Blume–Emery–Griffiths model on the zincblende lattice, with J₁, J₂, K₁ and D

The infinite zincblende lattice has sites (0,0,0) of type A and (1,1,1) of type B, repeated with periods (2,2,0), (2,0,2) and (0,2,2), with metric R² = x² + y² + z². Each site has a spin S = 0 or ±1, and H = Σ J SᵢSⱼ + Σ K Sᵢ²Sⱼ² + Σ D Sᵢ², counting each pair once, with couplings labelled by symmetry class.

class | R² | example | pairs per site
1 | 3 | (0,0,0) to (1,1,1), A–B | 2
2 | 8 | (0,0,0) to (2,2,0), A–A | 3

Bound the ground-state energy per site, E₀, for (J₁, J₂, K₁, D) = (4, 2, 2, 1), (6, 1, 4, −1) and (8, 1, 7, −3).

With spatial averages Q = ⟨S²⟩, C = ⟨SᵢSⱼ⟩ and X = ⟨Sᵢ²Sⱼ²⟩, the energy per site is E = 2J₁C₁ + 3J₂C₂ + 2K₁X₁ + (1/2)DQ_A + (1/2)DQ_B. An inequality that holds in every state of a small cluster can be averaged over all the cluster's symmetry images. That makes it a linear constraint on these moments in any configuration, periodic or not. Below, a, b, c, … are the values on a cluster's sites, in order, and brackets give the classes of their pairs. Each step adds a constraint that the last optimum violates, and minimizes E again. The steps were picked from a wider search, with the final certificate known.

For (4, 2, 2, 1), E = (1/2)Q_A + (1/2)Q_B + 8C₁ + 6C₂ + 4X₁. Term by term, E ≥ −14 at the moments (Q_A, Q_B, C₁, C₂, X₁) = (0, 0, −1, −1, 0).
On the pair a (0,0,0), b (1,1,1) [types AB; in class 1], ab + a²b² ≥ 0 in all 3² states, so L₁ = C₁ + X₁ ≥ 0. It was −1 at the last optimum; now linear programming gives E ≥ −10 at (0, 0, −1, −1, 1).
On the sites of L₁, b² − a²b² ≥ 0 in all 3² states, so L₂ = Q_B − X₁ ≥ 0. It was −1; now E ≥ −19/2 at (0, 1, −1, −1, 1).
On the sites of L₁, a² − a²b² ≥ 0 in all 3² states, so L₃ = Q_A − X₁ ≥ 0. It was −1; now E ≥ −9 at (1, 1, −1, −1, 1).
On the equilateral triangle a (2,−2,0), b (0,0,0), c (2,0,2) [types AAA; all pairs in class 2], ab + ac + bc ≥ −1 in all 3³ states, so L₄ = 1 + 3C₂ ≥ 0. It was −2; now E ≥ −5 at (1, 1, −1, −1/3, 1).
On (0,0,0), (2,2,0), (1,1,1) [types AAB; ac, bc in class 1; ab in 2], a² + b² + 2c² + 2ab + 2ac + 2bc − a²c² − b²c² ≥ 0 in all 3³ states, so L₅ = Q_A + Q_B + 2C₁ + C₂ − X₁ ≥ 0. It was −4/3; now E ≥ −29/9 at (1, 1, −5/9, −1/3, 5/9).
On the sites of L₁, −a² − b² + a²b² ≥ −1 in all 3² states, so L₆ = 1 − Q_A − Q_B + X₁ ≥ 0. It was −4/9; now E ≥ −8/3 at (1/3, 1, −1/3, −1/3, 1/3).
On the tetrahedron a (0,0,0), b (2,2,0), c (1,1,1), d (2,0,2) [types AABA; ac, bc, cd in 1; ab, ad, bd in 2], 2ab + 3ac + 2ad + 3bc + 2bd + 3cd + a²c² + b²c² + c²d² ≥ −2 in all 3⁴ states, so L₇ = 2 + 9C₁ + 6C₂ + 3X₁ ≥ 0. It was −2; now E ≥ −11/6 at (0, 1/3, 0, −1/3, 0).
On the regular tetrahedron a (0,0,0), b (2,2,0), c (2,0,2), d (0,2,2) [types AAAA], add these lines, whose means follow the arrows:
  a² + b² + c² + d² → 4Q_A
  2(ab + ac + ad + bc + bd + cd) → 12C₂
Over 3⁴ states the least sum is 0, so L₈ = Q_A + 3C₂ ≥ 0. It was −1; now E ≥ −3/2 at (1, 0, 0, −1/3, 0).
The certificate is E + 3/2 = (11/4)L₁ + (1/2)L₂ + (7/12)L₇ + (5/6)L₈ + (1/3)(1 − Q_A), in which no term is negative. From above, a search of periodic cells suggests S = −1 where y ≡ 0 mod 4; S = +1 for 2; otherwise S = 0 (4-site cell). Per cell SᵢSⱼ sums to 0 over 8 and −4 over 12 pairs, which matches the optimum, so E₀ = −3/2.
Relative to the ordering energy (a uniformly random configuration’s energy minus this one’s), 22/9 + 3/2 = 71/18, the gap went 317%, 215%, 203%, 190%, 89%, 44%, 30%, 8.5%, 0, and dropping one constraint reopens it to 4.2% (L₁), 30% (L₇) or 8.5% (L₈). Dropping just L₂ costs nothing. For general couplings the multipliers are (12K₁ + 3D − 4J₁)/4 on L₁, D/2 on L₂, (4J₁ − 4K₁ − D)/12 on L₇, (6J₂ + 4K₁ + D − 4J₁)/6 on L₈ and (3J₂ + 2K₁ − 2J₁ − D)/3 on (1 − Q_A). Varying K₁ alone, the proof holds for 3/2 ≤ K₁ ≤ 15/4.

For (6, 1, 4, −1), E = −(1/2)Q_A − (1/2)Q_B + 12C₁ + 3C₂ + 8X₁. With L₁ to L₈, E ≥ −5/2 at (1, 2/3, −2/3, 1/3, 2/3).
On the sites of L₇, 2c² + ab + 2ac + ad + 2bc + bd + 2cd ≥ −1 in all 3⁴ states, so L₉ = 1 + 2Q_B + 6C₁ + 3C₂ ≥ 0. It was −2/3, but (2/3, 1, −2/3, 1/3, 2/3) still reaches −5/2.
On the centred tetrahedron a (0,0,0), b (2,2,0), c (1,1,1), d (2,0,2), e (0,2,2) [types AABAA], add:
  a² + b² + d² + e² → 4Q_A
  6c² → 6Q_B
  5(ac + bc + cd + ce) → 20C₁
  2(ab + ad + ae + bd + be + de) → 12C₂
Over 3⁵ states the least sum is 0, so L₁₀ = 2Q_A + 3Q_B + 10C₁ + 6C₂ ≥ 0. It was −1/3; now E ≥ −19/8 at (3/4, 1, −3/4, 1/2, 3/4).
The certificate is E + 19/8 = (27/4)L₁ + (5/4)L₆ + (1/4)L₉ + (3/8)L₁₀ + (7/8)(1 − Q_B). Take S = 0 at (0,0,0); S = −1 at (2,2,0), (2,0,2), (0,2,2); otherwise S = +1, with periods (4,0,0), (0,4,0), (0,0,4) (8-site cell). Per cell SᵢSⱼ sums to −12 over 16 and 12 over 24 pairs, which matches the optimum, so E₀ = −19/8.
Relative to the ordering energy, 26/9 + 19/8 = 379/72, the gap went 2.4%, 2.4%, 0, and dropping one constraint reopens it to 110% (L₁), 5.5% (L₆) or 2.4% (L₁₀). Dropping just L₉ costs nothing. For general couplings the multipliers are (4J₁ − 12J₂ + 4K₁ + D)/4 on L₁, (12J₂ + 4K₁ − 4J₁ − D)/4 on L₆, (4J₁ − 8J₂ − 4K₁ − D)/4 on L₉, (12J₂ + 4K₁ + D − 4J₁)/8 on L₁₀ and (12J₁ − 20J₂ − 12K₁ − 3D)/8 on (1 − Q_B). Varying D alone, the proof holds for −4 ≤ D ≤ 0. Below −4 the structure is beaten by S = −1 on type A and S = +1 on type B, with moments (1, 1, −1, 1, 1). Above 0 it is beaten by S = −1 where y ≡ 0 mod 4; S = 0 for 2; otherwise S = +1 (4-site cell), with moments (1/2, 1, −1/2, 1/6, 1/2).

For (8, 1, 7, −3), E = −(3/2)Q_A − (3/2)Q_B + 16C₁ + 3C₂ + 14X₁. With L₁ to L₁₀, E ≥ −11/4 at (1/2, 1, −1/2, 1/6, 1/2).
The certificate is E + 11/4 = (45/4)L₁ + 2L₆ + (1/4)L₇ + (1/4)L₁₀ + (1/4)(1 − Q_B). Take S = −1 where y ≡ 0 mod 4; S = 0 for 2; otherwise S = +1 (4-site cell). Per cell SᵢSⱼ sums to −4 over 8 and 2 over 12 pairs, which matches the optimum, so E₀ = −11/4.
Relative to the ordering energy, 38/9 + 11/4 = 251/36, dropping one constraint reopens the gap to 143% (L₁), 18% (L₆), 1.4% (L₇) or 1.2% (L₁₀). As C₂ = 1/6 − L₁ − L₆ + (2/3)L₇ − (1/2)L₁₀ − (1/2)(1 − Q_B), any configuration within ε of E₀ has 1/6 − 2ε ≤ C₂ ≤ 1/6 + (8/3)ε.

The searches whose results were kept took 0.1 s, with candidate clusters and inequalities already listed.